A random-field ferromagnet on the three-leg ladder, repeating every 18 sites

The infinite three-leg ladder consists of the integer points (x, y) with y = 0, 2 (type A) or 1 (type B), with metric R² = x² + y². Spins σ = ±1 have H = −Σ J σσ′ − Σ η σ, with bonds on the pairs at R² = 1. The couplings have period (6,0). A cell's sites are a (0,0), b (1,0), c (2,0), d (3,0), e (4,0), f (5,0), g (0,1), h (1,1), i (2,1), j (3,1), k (4,1), l (5,1), m (0,2), n (1,2), o (2,2), p (3,2), q (4,2), r (5,2). Two letters name a bond, which may cross into the next cell. Unless listed, J = 1 and η = 0.

Sample 1: η = −1 on d, h, m, n; η = −3 on e, k, q; η = 3 on f, r.
Sample 2: η = −1 on h, m; η = 1 on j; η = 2 on c, i; η = −3 on d, q, r; η = 3 on f, p; η = −4 on g, k.
Sample 3: η = −1 on n; η = 1 on k, l; η = −2 on e; η = 2 on o, r; η = −3 on c, d, m, q; η = 3 on a, b, f; η = −4 on h.
Sample 4: η = −1 on g; η = 1 on e; η = −2 on b, r; η = 2 on d, k, q; η = −3 on a, o; η = 3 on c; η = −4 on h, j; η = 4 on l.

Bound each sample's ground-state energy per cell, E₀, over all configurations of the infinite lattice.

Per cell, E = −S + 2W, where S is the sum of the strengths |J| and |η|, and W is that sum over the broken (positive) terms. A path of bonds between opposite fields, written [a…b], must break a bond or an end's field. If such paths are weighted so that those through each term add to at most its strength, their total weight is at most W. Those tried here repeat no letter and have at most 6 terms.

Sample 1 has S = 49. Its shortest candidates have 3 terms ([ef], [mr], [qr]), and the best weights give W ≥ 3. Breaking ef, mr, qr in every cell would pay for these, but gives [flk] no break. Allowing up to 4, 5 terms (9, 27 candidates) gives 4, 6.
The certificate puts weight 1 on [ef], [qr], [klr], [nmr], [fabh], [flgm]. So E₀ ≥ −49 + 2·6 = −37.
Setting σ = +1 only on r breaks lr, mr, qr, f (a single letter is a field), so W = 6 and E₀ = −37. The shortest paths proved 50% of W. A ground state can break terms with spare strength only at zero density, and here these are ag, bc, cd, ci, de, dj, ek, gh, hi, hn, ij, io, jk, jp, kq, no, op, pq, d, e, k, q.

Sample 2 has S = 60. Its shortest candidates have 3 terms ([cd], [dj], [hi], [jk], [pq]), and the best weights give W ≥ 4. Breaking cd, hi, pq, j in every cell would pay for these, but gives [cbh] no break. Allowing up to 4, 5 terms (24, 63 candidates) gives 9, 10.
The certificate puts weight 1 on [cd], [dj], [hi], [pq], [fag], [fek], [flk], [ijk], [cbhg], [mnop]. So E₀ ≥ −60 + 2·10 = −40.
Setting σ = +1 only on a, b, c, f, i, j, o, p breaks ag, bh, cd, dj, ef, fl, hi, jk, no, pq, so W = 10 and E₀ = −40. The shortest paths proved 40% of W. Strength is spare on ab, ci, de, gl, gm, hn, io, jp, kq, lr, mr, qr, d, g, k, p, q, r.

Sample 3 has S = 64. Its shortest candidates have 3 terms ([bc], [bh], [ef], [ek], [kq], [mr], [no], [qr]), and the best weights give W ≥ 7. Breaking bc, bh, ef, mr, no, qr, k in every cell would pay for these, but gives [agm] no break. Allowing up to 4, 5 terms (31, 86 candidates) gives 10, 11.
The certificate puts weight 1 on [bc], [bh], [ef], [ek], [mr], [no], [qr], [agm], [hgl], [opq], [flkq]. So E₀ ≥ −64 + 2·11 = −42.
Setting σ = +1 only on a, b, f breaks ag, bc, bh, ef, fl, k, l, o, r, so W = 11 and E₀ = −42. The shortest paths proved 64% of W. Strength is spare on ab, af, cd, ci, de, dj, hi, hn, ij, io, jk, jp, lr, mn, a, b, c, d, f, h, m.

Sample 4 has S = 63. Its shortest candidates have 3 terms ([bc], [dj], [gl], [jk], [lr], [qr]), and the best weights give W ≥ 6. Breaking bc, dj, gl, jk, lr, qr in every cell would pay for these, but gives [afe] no break. Allowing up to 4 terms (26 candidates) gives 9.
The certificate puts weight 1 on [bc], [dj], [gl], [jk], [lr], [qr], [afe], [cij], [opq]. So E₀ ≥ −63 + 2·9 = −45.
Setting σ = +1 only on c, d, e, f, k, l, q breaks af, bc, ci, dj, gl, jk, lr, pq, qr, so W = 9 and E₀ = −45. The shortest paths proved 67% of W.

All this took 0.09 s.